Free energy of the hard-core lattice gas on the square lattice

The infinite square lattice has a site at each integer (x,y). Bonds join sites that differ by (1,0) or (0,1). Each site holds n = 0 or 1 particles. The Boltzmann weight has a factor (1 − nᵢnⱼ) for each bond and 2^nᵢ for each site. Z sums these weights on a box of N sites with free boundaries. Bound p = lim (ln Z)/N, which is −βf per site.

Bounds are rounded outwards (lower ones down, upper ones up). Gaps and percentages come from the printed numbers, unless stated otherwise.

Label sublattices by x + y mod 2, and give the states 0, 1 independent probabilities (1, 0) on sublattice 0; (1/3, 2/3) on sublattice 1, which breaks no exclusion. By Gibbs–Bogoliubov, p is at least any state's entropy plus its mean log weight, here 0.3183 + (1/3) ln 2, so p ≥ 0.5493.

Order the sites by y, then x, and write the weight as a product of one factor W per site, which depends on that site and on a few earlier ones, its shield. Summing over the last site turns its W into a number R(shield), and so on backwards, so each site multiplies Z by between min R and max R. Moving a positive factor from some sites in one W to their translates in another leaves p unchanged, and can make R more even. Site 0 is the origin, and its shield is the first k of 1, 2, … = (−1,0), (0,−1), (1,−1), (2,−1), (3,−1), (−2,0), (4,−1), (−3,0), (5,−1), (−4,0), (6,−1), (−5,0), (7,−1), (−6,0). States that break an exclusion within the shield cannot occur, and are left out.

With nothing moved, only the sites that interact with site 0 matter.
W = (1 − n₀n₁)(1 − n₀n₂) · 2^n₀, so R(00) = 1 + 2 = 3, R(01) = R(10) = R(11) = 1.
Hence 1 ≤ e^p ≤ 3, and 0.000 ≤ p ≤ 1.099.

At k = 2, move factors from 1 to 0 and 2 to 0.
W = (1 − n₀n₁)(1 − n₀n₂) · 2^n₀ · (5/7)^(2n₀ − n₁ − n₂), so R(00) = 1 + 50/49 = 99/49, R(01) = R(10) = 7/5, R(11) = 49/25.
Hence 7/5 ≤ e^p ≤ 99/49, and 0.336 ≤ p ≤ 0.704.

At k = 3, move factors from 1 to 0; 2 to 0; 3 to 0 and 1,2 to 0,3.
With the exclusion already obeyed on 2–3, W = (1 − n₀n₁)(1 − n₀n₂) · 2^n₀ · (12/23)^(n₀ − n₁) · (10/17)^(n₀ − n₀n₃ + n₁n₂ − n₂) · (17/15)^(n₀ − n₃), so R(000) = 1 + 16/23 = 39/23, R(001) = 15/17 + 24/23 = 753/391, R(010) = 17/10, R(100) = R(110) = 23/12, R(101) = 115/68.
Hence 115/68 ≤ e^p ≤ 753/391, and 0.525 ≤ p ≤ 0.656.

At k = 4, move factors from 1 to 0; 2 to 0; 3 to 0; 1,2 to 0,3 and 1,3 to 0,4.
With the exclusion already obeyed on 2–3 and 3–4, W = (1 − n₀n₁)(1 − n₀n₂) · 2^n₀ · (6/11)^(n₀ − n₁) · (10/17)^(n₀ − n₀n₃ + n₁n₂ − n₂) · (21/16)^(n₀ − n₃) · (14/17)^(n₀n₄ − n₁n₃), so R(0000) = 1 + 0.842 = 1.842, R(0001) = 1 + 0.694 = 1.694, R(0010) = 0.762 + 1.091 = 1.853, R(0100) = R(0101) = 1.700, R(1010) = 1.696, and otherwise R = 1.833.
Hence, rounding outwards, 1.693 ≤ e^p ≤ 1.853, and 0.526 ≤ p ≤ 0.617.

Next, arbitrary moved factors are optimized for each side separately, the lower one by a local search. The upper bound is then the Markov entropy decomposition, which replaces the entropy per site by that of a site given its shield. Gaps are relative to Δ ≈ 0.585, the midpoint of the best bounds.
k | shield states | p ≥ | p ≤ | gap/Δ | time
2 | 4 | 0.528 | 0.694 | 28% | 0.06 s
3 | 6 | 0.528 | 0.602 | 13% | 0.06 s
4 | 10 | 0.567 | 0.602 | 6.0% | 0.1 s
5 | 16 | 0.567 | 0.602 | 6.0% | 0.09 s
6 | 24 | 0.575 | 0.592 | 2.9% | 0.07 s
8 | 65 | 0.5815 | 0.5892 | 1.3% | 0.08 s
10 | 168 | 0.5826 | 0.5868 | 0.72% | 0.1 s
12 | 442 | 0.5840 | 0.5864 | 0.41% | 0.2 s
14 | 1,155 | 0.5842 | 0.5857 | 0.26% | 0.8 s

Adding (1,−1) at k = 3 divides the gap by 2.2, while adding (3,−1) at k = 5 doesn't change it to the digits shown. The table's lower bounds first beat the product state's at k = 4. The Bethe approximation, 0.5691, lies 2.6% of Δ below the best lower bound. At k = 12, the upper bound is 1.099 with nothing moved, 0.6932 with one-site factors, 0.5977 with pairs, 0.5873 with triples and 0.5864 with four-site factors, as with all factors. Leaving one site that doesn't interact with site 0 out of the k = 12 shield raises the unrounded upper bound by these shares of Δ: (1,−1) 10%, (2,−1) 2.6%, (3,−1) 1.4%, (−2,0) 1.1%, (4,−1) 0.35%, (−3,0) 0.37%, (5,−1) 0.46%, (−4,0) 0.28%, (6,−1) under 0.001%, (−5,0) 0.073%.

The local distribution that attains the k = 14 upper bound has, uncertified, ⟨nᵢ⟩ = 0.290, against 0.333 in the product state. With the weight 2^(nᵢ) changed to w^(nᵢ), w = 20/11 gives p ≤ 0.5586 and w = 11/5 gives p ≤ 0.6138. As p is convex in ln w, with slope ⟨nᵢ⟩, chords to p ≥ 0.5842 prove 0.268 ≤ ⟨nᵢ⟩ ≤ 0.311, averaged over sites. For the entropy s = p − ⟨nᵢ⟩ ln(2) that means 0.368 ≤ s ≤ 0.400, out of ln 2 = 0.693.